Which operators carry a lower bound: two C–O σ bonds and two lone pairs of methyl vinyl ether with its C1–O bond stretched to 1.60 Å

Methyl vinyl ether (C₃H₆O, SMILES COC=C, with its heavy atoms numbered from the left), with its C1–O bond stretched from 1.41 to 1.60 Å. Bond lengths in Å: O–C3 1.36. We keep 8 electrons in 6 atom-centred combinations of RHF/6-31G orbitals, and freeze the other 24. They are 1 = sp(O→C3), 2 = sp(C3→O), 3 = sp(O), 4 = sp(C1→O), 5 = sp(O→C1), 6 = p(O).

Let a_p and b_p remove an up and a down electron from orbital p, and E_pq = a_p†a_q + b_p†b_q. Then H = Σ h_pq E_pq + ½ Σ (pq|rs) (E_pq E_rs − δ_qr E_ps) is defined by these rounded integrals, with h_pq = h_qp and (pq|rs) = (qp|rs) = (rs|pq). Any others are set to zero. That can drop small repulsion integrals, apart from their mean field, which we add to h. With that and the rounding, this H is only a model of the active space. Energies are in millihartree.
h11 = −5572, h22 = −3320, h33 = −5215, h44 = −2933, h55 = −5382, h66 = −4913, h12 = −506, h13 = −258, h14 = −118, h15 = −127, h23 = −207, h24 = −43, h25 = −145, h34 = −171, h35 = −240, h45 = −273
(11|11) = 1069, (11|22) = 550, (11|33) = 729, (11|44) = 361, (11|55) = 819, (11|66) = 766, (22|22) = 785, (22|33) = 389, (22|44) = 258, (22|55) = 423, (22|66) = 430, (33|33) = 896, (33|44) = 344, (33|55) = 721, (33|66) = 703, (44|44) = 710, (44|55) = 456, (44|66) = 361, (55|55) = 968, (55|66) = 734, (66|66) = 738
(12|12) = 16, (13|13) = 58, (14|14) = 3, (15|15) = 78, (16|16) = 75, (23|23) = 12, (25|25) = 7, (26|26) = 10, (34|34) = 5, (35|35) = 70, (36|36) = 95, (45|45) = 12, (46|46) = 4, (56|56) = 63
(11|12) = 5, (11|13) = 65, (11|14) = 27, (11|15) = 21, (11|23) = 3, (11|24) = −4, (11|25) = 11, (11|34) = 18, (11|35) = −22, (11|45) = −19, (22|12) = 29, (22|13) = 35, (22|14) = 14, (22|15) = 14, (22|23) = −47, (22|24) = −13, (22|25) = −20, (22|34) = 7, (22|35) = −24, (33|12) = −20, (33|13) = 2, (33|14) = 18, (33|15) = −70, (33|23) = 40, (33|24) = −2, (33|25) = 19, (33|34) = 24, (33|35) = 5, (33|45) = −18, (44|13) = −20, (44|14) = −7, (44|15) = 16, (44|23) = 7, (44|24) = −7, (44|25) = 18, (44|34) = −27, (44|35) = 40, (44|45) = 13, (55|12) = −14, (55|13) = −13, (55|14) = 13, (55|15) = 34, (55|23) = 22, (55|24) = −2, (55|25) = 29, (55|34) = 5, (55|35) = 70, (55|45) = −3, (66|12) = −5, (66|13) = 28, (66|14) = 16, (66|15) = 5, (66|23) = 17, (66|24) = −2, (66|25) = 16, (66|34) = 13, (66|35) = 25, (66|45) = −9
(12|13) = 6, (12|15) = 6, (12|23) = −4, (12|25) = −3, (12|35) = −8, (12|45) = 2, (13|14) = 8, (13|15) = −13, (13|23) = −9, (13|25) = −8, (13|34) = 6, (13|35) = −47, (13|45) = −6, (14|15) = −4, (14|35) = −6, (14|45) = −2, (15|23) = −10, (15|24) = 2, (15|34) = −7, (15|35) = 4, (15|45) = 6, (16|26) = 9, (16|36) = 44, (16|46) = 4, (16|56) = 27, (23|25) = 2, (23|35) = 9, (25|35) = 11, (26|36) = 11, (26|46) = 2, (26|56) = 7, (34|35) = −7, (35|45) = 6, (36|46) = 7, (36|56) = 37, (46|56) = 4

E₀ is the lowest energy of this finite-basis H for 8 electrons with total spin 0. ⟨H⟩ is linear in the moments γ_pq = ⟨E_pq⟩ and Γ(pq|rs) = ⟨E_pq E_rs⟩ − δ_qr γ_ps, the spin-free one- and two-electron reduced density matrices (RDMs). As H is real, we can take the state to be real, with γ_pq = γ_qp and Γ(pq|rs) = Γ(rs|pq) = Γ(qp|sr). Minimizing ⟨H⟩ over all values of the moments that meet a chosen set of necessary conditions is a semidefinite program, and gives a lower bound (the variational 2-RDM method, or bootstrap).

Our operators are the excitations E_pq, the triplet excitations M_pq = √6 b_p†a_q, the singlet pairs S_pq = b_q a_p + b_p a_q, the triplet pairs T_pq = √6 a_q a_p, the hole pairs S† and T†, and c_p = √2 a_p and c†. The square roots only clear fractions. Averaging a state over all directions of its spin leaves γ and Γ unchanged, so we always do so, for trial states too. Then γ and Γ determine the averages of our operators' products. Normal ordering gives
⟨E_pq†E_rs⟩ = δ_pr γ_qs + Γ(qp|rs)
⟨T_pq†T_rs⟩ = Γ(pr|qs) − Γ(ps|qr)
For holes, add 2δ_pq w_rs + 2δ_rs w_pq − δ_ps w_rq − δ_rq w_ps to each Γ(pq|rs), where w = δ − γ.

The N-representability conditions that we impose are:
- Sum rules, two for the number of electrons and one for the total spin: R = Σ γ_pp − 8, R_pq = Σ_r Γ(pq|rr) − 7γ_pq and V_pq = Σ_r Γ(pr|rq) + 2γ_pq are zero.
- Box bounds: 0 ≤ γ_pp ≤ 2, 0 ≤ Γ(pp|qq) ≤ 4, and any other γ is within ±1 and Γ within ±2.
- ⟨A†A⟩ ≥ 0 for each single operator A above.
- The square O†O has ⟨O†O⟩ ≥ 0 for every real combination O of the operators in a chosen basis, so that their moment matrix ⟨A†B⟩ is positive semidefinite. It has a block for each type of operator, and the constant 1 counts as type E. Complete blocks give the P (S, T), Q (S†, T†) and G (E, M) conditions.

This H is small enough to diagonalize, so we do that first. To make a trial state, we take the main kets of the exact lowest state, and optimize and round their amplitudes. This trial state, which we don't normalize, gives an upper bound. In its kets, pq creates the singlet pair a_p†b_q† + a_q†b_p†, and pp creates a_p†b_p†.
ψ = 100|11 33 55 66⟩ + 99|11 33 45 66⟩ + 96|12 33 55 66⟩ + 86|12 33 45 66⟩ + 65|22 33 55 66⟩ + 57|11 33 44 66⟩ + 50|22 33 45 66⟩ + 42|12 33 44 66⟩ + 22|22 33 44 66⟩ − 11|14 33 55 66⟩ − 9|24 33 55 66⟩ − 4|11 35 44 66⟩ − 4|11 44 55 66⟩ + 4|15 33 44 66⟩ − 3|11 22 33 55⟩ − 3|11 22 45 66⟩ − 3|11 22 55 66⟩ − 3|11 23 55 66⟩ − 3|11 24 33 66⟩ − 3|11 25 33 66⟩ − 3|12 35 44 66⟩ − 3|12 44 55 66⟩ + 3|15 24 33 66⟩ + 3|25 33 44 66⟩ − 2|11 22 33 45⟩ − 2|11 22 33 66⟩ + 2|11 24 55 66⟩ − 2|11 33 44 55⟩ − 2|11 34 55 66⟩ − 2|12 33 44 55⟩ − 2|13 22 45 66⟩ − 2|13 22 55 66⟩ + 2|14 23 55 66⟩ − 2|22 35 44 66⟩ − |11 23 45 66⟩ − |13 22 44 66⟩
Its energy is U ≈ −23272.939, and its correlation energy, counted from the determinant of its most occupied natural orbitals, is 47. The orbitals hold 1.25, 0.75, 2.00, 0.73, 1.28 and 2.00 electrons, each rounded separately. By the gap we mean U minus the lower bound, and by a gain or loss a rise or fall of the lower bound. We also use E₀ to judge our progress and decide when to stop.

We start with all 157 operators in the basis. The bound is then −23275.584, and the gap is 2.645. Adding the T1 and T2 conditions as well, ⟨O†O + OO†⟩ ≥ 0 for every cubic O, would leave 1.021. The question is which of our operators the bound needs, if we let the gap grow to a limit of about 13.5. Choices are made before rounding, and ties or very near ties are broken arbitrarily. Gains, losses and computed bounds follow from the rounded gaps, so a very small gain or loss shows as zero. Moments, matrix entries, weights and other diagnostics are each rounded from unrounded values, so they can disagree in the last digits, or show as zero when small. Numbers are computed in floating point unless they are called proved. Proved bounds are rounded outwards, and the windows between them come from the printed numbers, as do percentages. By the minimizer we mean the optimal moments, taken near their analytic centre if they aren't unique.

Leaving aside the smallest blocks:
block | operators | gap without it | gap with no other block
E | 37 | 58.5 | 82.9
M | 36 | 4.94 | 152.4
S | 21 | 3.48 | 3952
S† | 21 | 8.53 | 1480
T | 15 | 2.645 | 7534
T† | 15 | 3.53 | 7024

The dual solution is a certificate: it writes ⟨H⟩ as the bound plus nonnegative terms, such as weighted squares. A term's slack is its value in ψ, so the slacks add up to the gap and show where the bound, or ψ, falls short. In a tight certificate, an operator's square can therefore have a large weight only if the operator nearly annihilates ψ. A certificate's split into squares isn't unique, so squares that we quote in different places can come from different splits.

These are some of the certificate's main squares:
weight | operator | slack
289 | E22 + 0.74 E12 − 0.39 E21 − 0.5 + … | 0.29
246 | E44 + 0.68 E54 − 0.33 E11 − 0.55 + … | 0.29
170 | M11 + 0.7 M33 + 0.68 M55 + 0.62 M44 + … | 0.05
119 | E11 − 0.55 E12 − 0.52 E55 + 0.5 E51 + … | 0.30
45 | M54 − 0.58 M55 − 0.37 M45 + 0.34 M44 + … | 0.08
38 | M33 + 0.79 M55 + 0.71 M12 + 0.68 M22 + … | 0.07
36 | S12 − 0.71 S22 − 0.5 S11 + 0.31 S45 + … | 0.05
The operator E22 − 0.8 E21 takes an electron from the antibonding combination of sp(C3→O) and sp(O→C3), φ2 − 0.8φ1 (where φ_p is orbital p), which holds only 0.019 electrons. So its square averages to only 0.051 in ψ, against 1.0 for E22 alone.
To see why E44 and the constant go together, note that E44|12 33 45 66⟩ = |12 33 45 66⟩. So this ket of ψ is annihilated by E44 − 1. Its square averages to 0.43 in ψ, against 0.89 for E44 alone.
The sum M44 + M55 is √6 times the spin-lowering operator of sp(C1→O) and sp(O→C1) together, whose spins largely cancel: its square averages to 0.021 in ψ, against 1.7 for M55 alone.

Losses from leaving out sum rules instead: the R_pp → 0.000; the other R_pq → 0.000; the spin rules → 0.292; all but R → 0.56.

We first remove the whole of blocks T, c and c†, which leaves a gap of 2.645. We then try removing each operator in turn, and drop E36, E56, E63, E64, E66, M16, M36, M46, M62, M63, M65, M66, S16, S23, S25, S26, S35, S36, S46, S56, S16†, S26†, S46†, T16† and T26†, which add little. That leaves a gap of 2.712. From here we remove one operator at a time. Removing an operator is like adding an infinite ε to its diagonal entry in the moment matrix. As ε grows, the bound falls at the rate Z, the operator's diagonal entry in the certificate's Gram matrix. But Z shrinks as other operators take over, at first over the range r = −Z/(dZ/dε). So Zr is a rough guide to the loss. It is usually too low, and far too low if the others can't take over fully. One extra solve gives Z and r for every operator, from the interior-point solver's Hessian on the central path at a barrier weight of gap/200. The first time, we try every removal by solving again. After that we try the four with the least Zr, five at random, and those that lost least when last tried. We take the one that loses least, and the tables show it with a random sample of the others that we tried.

Next we remove these, with the gap after each: E61 → 2.716; S36† → 2.720; S56† → 2.720; E26 → 2.725; E46 → 2.730; E16 → 2.734; E62 → 2.734; E65 → 2.734; S24 → 2.739; S14 → 2.744; M26 → 2.752; M56 → 2.758; M61 → 2.759; M64 → 2.759; M43 → 2.778; E53 → 2.802.

With 89 operators left, the gap is 2.802. We try 13 removals, and show 6.
operator | Z | r | Zr | loss
M13 | 2.3 | 0.022 | 0.051 | 0.047
M35 | 13 | 0.0058 | 0.075 | 0.142
S13† | 89 | 0.0027 | 0.24 | 98.6
S34† | 24 | 0.0017 | 0.041 | 11.58
S44† | 6.0 | 0.010 | 0.060 | 0.179
T15† | 4.0 | 0.0084 | 0.034 | 0.040
We remove T15†, which puts a triplet pair into sp(O→C3) and sp(O→C1).
The new minimizer has Γ(15|33) = 0.119 (0.115 in ψ; coefficient −140 in ⟨H⟩, counting every term with this moment). For A = T35†, B = T13†, C = T15† and D = T25†,
⟨A†A⟩ = 6 − 3γ33 − 3γ55 + Γ(33|55) − Γ(35|53) = 0.00136
⟨A†B⟩ = 3γ15 + Γ(13|35) − Γ(15|33) = −0.00088, ⟨B†B⟩ = 6 − 3γ11 − 3γ33 + Γ(11|33) − Γ(13|31) = 0.0038
⟨A†C⟩ = −3γ13 + Γ(13|55) − Γ(15|53) = −0.0048, ⟨B†C⟩ = −3γ35 + Γ(11|35) − Γ(13|51) = −0.0072, ⟨C†C⟩ = 6 − 3γ11 − 3γ55 + Γ(11|55) − Γ(15|51) = 0.7894
⟨A†D⟩ = −3γ23 + Γ(23|55) − Γ(25|53) = −0.0010, ⟨B†D⟩ = Γ(12|35) − Γ(15|32) = 0.0034, ⟨C†D⟩ = −3γ12 + Γ(12|55) − Γ(15|52) = −1.0276, ⟨D†D⟩ = 6 − 3γ22 − 3γ55 + Γ(22|55) − Γ(25|52) = 1.385
So O = A + 0.5B + 0.28C + 0.2D has ⟨O†O⟩ = −0.00080, against 0.0011 in ψ.

With 88 operators left, the gap is 2.842. We try 13 removals, and show 8.
operator | Z | r | Zr | loss
E33 | 14 | 0.0026 | 0.036 | 0.061
E45 | 28 | 0.074 | 2.1 | 2.42
M13 | 2.7 | 0.024 | 0.065 | 0.083
M15 | 2.3 | 0.021 | 0.048 | 0.061
M23 | 1.5 | 0.038 | 0.057 | 0.077
S34 | 0.23 | 0.30 | 0.069 | 0.051
S35† | 100 | 0.0036 | 0.36 | 148.4
T46† | 13 | 0.0028 | 0.036 | 0.053
We remove S34, which takes a singlet pair from sp(O) and sp(C1→O).

With 87 operators left, the gap is 2.893. We try 10 removals, and show 7.
operator | Z | r | Zr | loss
M11 | 133 | 0.0037 | 0.49 | 0.46
M22 | 88 | 0.0031 | 0.27 | 0.32
M25 | 1.3 | 0.037 | 0.048 | 0.056
S44 | 6.2 | 0.0045 | 0.028 | 0.14
S15† | 18 | 0.0085 | 0.15 | 44.3
S24† | 4.3 | 0.0091 | 0.039 | 8.02
T46† | 10 | 0.0029 | 0.029 | 0.035
We remove T46†, which puts a triplet pair into sp(C1→O) and p(O). That makes the constant matter more: its loss rises from 0.14 to 0.24.
The new minimizer has γ44 = 0.734 (0.731 in ψ). For A = T46† and B = T56†,
⟨A†A⟩ = 6 − 3γ44 − 3γ66 + Γ(44|66) − Γ(46|64) = 0
⟨A†B⟩ = −3γ45 + Γ(45|66) − Γ(46|65) = 0.0047, ⟨B†B⟩ = 6 − 3γ55 − 3γ66 + Γ(55|66) − Γ(56|65) = 0.001
So O = A − 0.9B has ⟨O†O⟩ = −0.0077, against 0.0017 in ψ.

Next we remove these, with the gap after each: T56† → 2.983; T36† → 2.983.

With 84 operators left, the gap is 2.983. We try 12 removals, and show 8.
operator | Z | r | Zr | loss
E14 | 20 | 0.011 | 0.22 | 0.27
E34 | 55 | 0.0027 | 0.15 | 0.24
E45 | 28 | 0.070 | 2.0 | 2.41
M13 | 2.6 | 0.021 | 0.055 | 0.07
M23 | 1.4 | 0.033 | 0.046 | 0.06
M41 | 1.1 | 0.046 | 0.051 | 0.05
S44 | 5.9 | 0.0047 | 0.028 | 0.13
S24† | 4.9 | 0.010 | 0.049 | 8.02
We remove M41, which moves an electron from sp(O→C3) to sp(C1→O) and flips its spin.

With 83 operators left, the gap is 3.03. We try 11 removals, and show 7.
operator | Z | r | Zr | loss
M15 | 2.7 | 0.021 | 0.057 | 0.06
M23 | 1.6 | 0.034 | 0.054 | 0.07
M25 | 1.8 | 0.038 | 0.068 | 0.07
M42 | 0.88 | 0.039 | 0.034 | 0.06
M51 | 1.3 | 0.024 | 0.031 | 0.04
T14† | 7.3 | 0.016 | 0.12 | 0.20
T23† | 33 | 0.0052 | 0.17 | 0.27
We remove M51, which moves an electron from sp(O→C3) to sp(O→C1) and flips its spin.

With 82 operators left, the gap is 3.07. We try 15 removals, and show 9.
operator | Z | r | Zr | loss
E33 | 18 | 0.0028 | 0.050 | 0.10
M22 | 101 | 0.0041 | 0.41 | 0.69
M23 | 1.6 | 0.037 | 0.059 | 0.08
M25 | 1.7 | 0.038 | 0.065 | 0.07
S44 | 6.1 | 0.0050 | 0.031 | 0.11
S12† | 45 | 0.0046 | 0.21 | 3.43
S34† | 20 | 0.0017 | 0.034 | 28.0
T13† | 11 | 0.0042 | 0.046 | 0.08
T24† | 5.3 | 0.041 | 0.22 | 0.32
We remove M25, which moves an electron from sp(O→C1) to sp(C3→O) and flips its spin.

With 81 operators left, the gap is 3.14. We try 15 removals, and show 7.
operator | Z | r | Zr | loss
E23 | 3.1 | 0.024 | 0.074 | 0.16
E32 | 80 | 0.0028 | 0.22 | 0.27
E33 | 20 | 0.0029 | 0.058 | 0.12
M15 | 0.25 | 0.089 | 0.022 | 0.06
M42 | 1.2 | 0.075 | 0.090 | 0.15
S13 | 0.12 | 0.68 | 0.082 | 0.11
S44 | 6.2 | 0.0051 | 0.032 | 0.10
We remove M15, which moves an electron from sp(O→C1) to sp(O→C3) and flips its spin.

Next we remove these, with the gap after each: S44 → 3.28; T13† → 3.38; M52 → 3.49.

With 77 operators left, the gap is 3.49. We try 12 removals, and show 8.
operator | Z | r | Zr | loss
E31 | 36 | 0.0027 | 0.10 | 0.20
E33 | 32 | 0.0040 | 0.13 | 0.28
M23 | 2.1 | 0.042 | 0.088 | 0.11
M24 | 3.7 | 0.042 | 0.16 | 0.18
S13 | 0.12 | 0.71 | 0.085 | 0.12
S15 | 0.20 | 0.38 | 0.076 | 0.13
S34† | 22 | 0.0021 | 0.046 | 28.1
S44† | 6.1 | 0.012 | 0.073 | 8.18
We remove M23, which moves an electron from sp(O) to sp(C3→O) and flips its spin.

Next we remove S66, which leaves a gap of 3.72.

With 75 operators left, the gap is 3.72. We try 18 removals, and show 8.
operator | Z | r | Zr | loss
E13 | 10 | 0.016 | 0.16 | 0.29
E23 | 6.0 | 0.026 | 0.16 | 0.25
M13 | 0.22 | 1.2 | 0.26 | 0.39
M32 | 16 | 0.010 | 0.16 | 0.53
M42 | 0.21 | 0.57 | 0.12 | 0.18
S12 | 42 | 0.0092 | 0.39 | 0.55
S13 | 0.11 | 0.66 | 0.073 | 0.08
S45 | 2.0 | 0.032 | 0.064 | 0.23
We remove S13, which takes a singlet pair from sp(O→C3) and sp(O).

Next we remove S33, which leaves a gap of 3.91.

With 73 operators left, the gap is 3.91. We try 11 removals, and show 5.
operator | Z | r | Zr | loss
E31 | 53 | 0.0033 | 0.17 | 0.28
M45 | 14 | 0.043 | 0.60 | 0.74
S15 | 0.17 | 0.35 | 0.060 | 0.09
S22 | 12 | 0.0081 | 0.10 | 0.19
S34† | 29 | 0.0020 | 0.058 | 28.1
We remove S15, which takes a singlet pair from sp(O→C3) and sp(O→C1).

Next we remove these, with the gap after each: S11 → 4.10; S45 → 4.27; S12 → 4.28; S22 → 4.28; S55 → 4.28.

With 67 operators left, the gap is 4.28. We try 13 removals, and show 8.
operator | Z | r | Zr | loss
E22 | 345 | 0.0090 | 3.1 | 8.75
E44 | 267 | 0.012 | 3.2 | 4.23
M14 | 7.9 | 0.027 | 0.21 | 0.30
M42 | 0.23 | 0.46 | 0.11 | 0.16
M54 | 60 | 0.030 | 1.8 | 1.19
S14† | 16 | 0.0075 | 0.12 | 16.32
S23† | 25 | 0.0031 | 0.078 | 44.1
S34† | 33 | 0.0019 | 0.063 | 28.1
We remove M42, which moves an electron from sp(C3→O) to sp(C1→O) and flips its spin.

Next we remove these, with the gap after each: E33 → 4.67; E31 → 4.85.

With 64 operators left, the gap is 4.85. We try 11 removals, and show 9.
operator | Z | r | Zr | loss
E13 | 8.3 | 0.017 | 0.14 | 0.29
E34 | 60 | 0.0055 | 0.33 | 0.57
E41 | 3.8 | 0.029 | 0.11 | 0.25
M53 | 0.40 | 1.3 | 0.52 | 0.81
S11† | 30 | 0.016 | 0.48 | 153.7
S14† | 10 | 0.0088 | 0.088 | 16.39
S24† | 6.6 | 0.016 | 0.11 | 8.19
T34† | 50 | 0.0086 | 0.43 | 0.71
T35† | 22 | 0.0053 | 0.12 | 0.24
We remove T35†, which puts a triplet pair into sp(O) and sp(O→C1).
The new minimizer has γ34 = 0.0108 (0.0131 in ψ; coefficient −342 in ⟨H⟩) and Γ(25|33) = 0.039 (0.045 in ψ; coefficient 38 in ⟨H⟩). For A = T35†, B = T23† and C = T45†,
⟨A†A⟩ = 6 − 3γ33 − 3γ55 + Γ(33|55) − Γ(35|53) = 0.0020
⟨A†B⟩ = 3γ25 + Γ(23|35) − Γ(25|33) = 0.0049, ⟨B†B⟩ = 6 − 3γ22 − 3γ33 + Γ(22|33) − Γ(23|32) = 0.006
⟨A†C⟩ = −3γ34 + Γ(34|55) − Γ(35|54) = 0.0018, ⟨B†C⟩ = Γ(24|35) − Γ(25|34) = −0.0001, ⟨C†C⟩ = 6 − 3γ44 − 3γ55 + Γ(44|55) − Γ(45|54) = 0.001
So O = A − 0.6B − 0.6C has ⟨O†O⟩ = −0.0036, against 0.0030 in ψ.

With 63 operators left, the gap is 5.09. We try 13 removals, and show 5.
operator | Z | r | Zr | loss
E41 | 4.0 | 0.030 | 0.12 | 0.24
M11 | 128 | 0.0089 | 1.1 | 1.79
M31 | 15 | 0.020 | 0.30 | 3.42
M54 | 62 | 0.037 | 2.3 | 1.59
S24† | 7.0 | 0.016 | 0.11 | 8.24
We remove E41, which moves an electron from sp(O→C3) to sp(C1→O).
The new minimizer has Γ(15|52) = −0.599 (−0.604 in ψ; coefficient 0 in ⟨H⟩) and Γ(25|25) = −0.032 (−0.004 in ψ; coefficient 7 in ⟨H⟩). For A = E51, B = E52, C = E41 and D = E25,
⟨A†A⟩ = γ11 + Γ(15|51) = 0.4511
⟨A†B⟩ = γ12 + Γ(15|52) = 0.34714, ⟨B†B⟩ = γ22 + Γ(25|52) = 0.2746
⟨A†C⟩ = Γ(14|51) = −0.5740, ⟨B†C⟩ = Γ(14|52) = −0.4222, ⟨C†C⟩ = γ11 + Γ(14|41) = 0.794
⟨A†D⟩ = Γ(15|25) = 0.015, ⟨B†D⟩ = Γ(25|25) = −0.032, ⟨C†D⟩ = Γ(14|25) = 0.032, ⟨D†D⟩ = γ55 + Γ(25|52) = 0.80
So O = A − 0.84B + 0.3C − 0.06D has ⟨O†O⟩ = −0.0018, against 0.0079 in ψ.

Next we remove these, with the gap after each: E23 → 5.62; T24† → 6.10.

With 60 operators left, the gap is 6.10. We try 11 removals, and show 8.
operator | Z | r | Zr | loss
1 | 176 | 0.0014 | 0.25 | 0.43
E14 | 33 | 0.025 | 0.83 | 1.70
E22 | 332 | 0.017 | 5.6 | 24.9
S22† | 7.8 | 0.015 | 0.12 | 43.8
S23† | 25 | 0.0049 | 0.12 | 44.3
T23† | 10 | 0.013 | 0.13 | 0.19
T34† | 22 | 0.0077 | 0.17 | 0.19
T45† | 93 | 0.0094 | 0.87 | 0.66
We remove T34†, which puts a triplet pair into sp(O) and sp(C1→O).
The new minimizer has γ44 = 0.740 (0.731 in ψ) and γ35 = 0.004 (−0.003 in ψ; coefficient −480 in ⟨H⟩). For A = T34† and B = T45†,
⟨A†A⟩ = 6 − 3γ33 − 3γ44 + Γ(33|44) − Γ(34|43) = 0
⟨A†B⟩ = 3γ35 + Γ(34|45) − Γ(35|44) = 0.0049, ⟨B†B⟩ = 6 − 3γ44 − 3γ55 + Γ(44|55) − Γ(45|54) = 0.001
So O = A − 0.9B has ⟨O†O⟩ = −0.0080, against 0.0051 in ψ.

Next we remove these, with the gap after each: T23† → 6.42; T45† → 7.01; M53 → 7.53.

With 56 operators left, the gap is 7.53. We try 10 removals, and show 7.
operator | Z | r | Zr | loss
E51 | 46 | 0.035 | 1.6 | 7.08
M13 | 0.27 | 1.4 | 0.38 | 0.60
M32 | 9.2 | 0.038 | 0.35 | 2.67
M45 | 17 | 0.052 | 0.88 | 0.62
M54 | 62 | 0.034 | 2.1 | 3.05
S22† | 10 | 0.019 | 0.19 | 44.6
T14† | 3.3 | 0.10 | 0.33 | 0.59
We remove T14†, which puts a triplet pair into sp(O→C3) and sp(C1→O). That makes the constant matter more: its loss rises from 1.62 to 2.41.
The new minimizer has γ15 = 0.066 (0.057 in ψ; coefficient −254 in ⟨H⟩) and Γ(12|41) = −0.002 (−0.020 in ψ; coefficient 0 in ⟨H⟩). For A = T12†, B = T25† and C = T14†,
⟨A†A⟩ = 6 − 3γ11 − 3γ22 + Γ(11|22) − Γ(12|21) = 0.017
⟨A†B⟩ = 3γ15 + Γ(12|25) − Γ(15|22) = 0.155, ⟨B†B⟩ = 6 − 3γ22 − 3γ55 + Γ(22|55) − Γ(25|52) = 1.399
⟨A†C⟩ = −3γ24 + Γ(11|24) − Γ(12|41) = 0.123, ⟨B†C⟩ = Γ(12|45) − Γ(15|42) = 1.404, ⟨C†C⟩ = 6 − 3γ11 − 3γ44 + Γ(11|44) − Γ(14|41) = 1.46
So O = A − 0.5B + 0.4C has ⟨O†O⟩ = −0.018, against 0.010 in ψ.

Next we remove these, with the gap after each: M13 → 8.71; M45 → 9.34; T12† → 10.08; T25† → 10.08.

With 51 operators left, the gap is 10.08. We try 11 removals, and show 6.
operator | Z | r | Zr | loss
E43 | 1.0 | 1.0 | 1.0 | 1.55
M12 | 51 | 0.036 | 1.8 | 2.35
M21 | 29 | 0.062 | 1.8 | 1.66
M32 | 9.1 | 0.053 | 0.48 | 2.60
M33 | 42 | 0.018 | 0.76 | 3.66
S23† | 38 | 0.016 | 0.61 | 45.2
We remove E43, which moves an electron from sp(O) to sp(C1→O).

Next we remove M21, which leaves a gap of 13.33.

Every removal that we try now would take the gap past our limit, so we stop. A check of all the removals shows that the cheapest, of E45, would raise it to 15.26. We end with these 49 operators, for which the bound is −23286.27 and the gap is 13.33:
Block E: all but E16, E23, E26, E31, E33, E36, E41, E43, E46, E53, E56, E61, E62, E63, E64, E65 and E66
Block M: M11, M12, M14, M22, M24, M31, M32, M33, M34, M35, M44, M54, M55
Block S†: all but S16†, S26†, S36†, S46† and S56†

Losses don't add. Two operators that can stand in for each other lose more together than the sum, and two that need each other lose less. We try a random 40 of the 768 pairs that share an orbital or a block. These are the three that lose most relative to the sum, the two that lose least, and three more at random:
A | B | without A | without B | without both
E13 | E21 | 2.48 | 7.49 | 11.07
E14 | E15 | 3.76 | 23.7 | 75.5
E14 | E55 | 3.76 | 9.83 | 13.05
E22 | S22† | 68.5 | 52.7 | 347
E24 | M14 | 4.12 | 10.39 | 27.7
E32 | S33† | 6.61 | 553 | 597
M14 | M22 | 10.39 | 61.0 | 194.4
S55† | S66† | 274.1 | 1102 | 1250

The sum-of-squares certificate for the conditions that we chose, rounded to rational numbers and verified in exact arithmetic, proves E₀ ≥ −23286.27. These are some of its main squares:
weight | operator | slack
320 | E22 + 0.49 E12 − 0.32 E21 − 0.46 + … | 1.1
207 | E44 + 0.66 E54 − 0.54 E11 − 0.71 + … | 1.6
150 | M22 + 0.76 M11 + 0.65 M44 + 0.64 M55 + … | 0.9
136 | E11 − 0.64 E12 + 0.31 E51 − 0.95 + … | 0.9
136 | S12† + 0.58 S22† + 0.58 S11† + 0.4 S23† + … | 0.3
112 | M54 + 0.57 M44 + 0.4 M34 + 0.39 M14 + … | 0.9
Note that E22|22 33 45 66⟩ = E21|12 33 45 66⟩. These kets have amplitudes 50 and 86 in ψ, so they cancel in E22 − 0.58 E21. Its square averages to 0.073 in ψ, against 1.0 for E22 alone.

With the trial state, we have proved −23286.27 ≤ E₀ ≤ −23272.93, a window of 13.34, or 28% of ψ's correlation energy. Our earlier diagonalization gave E₀ ≈ −23273.94, so the lower bound is off by 12.33 and the upper by 1.01.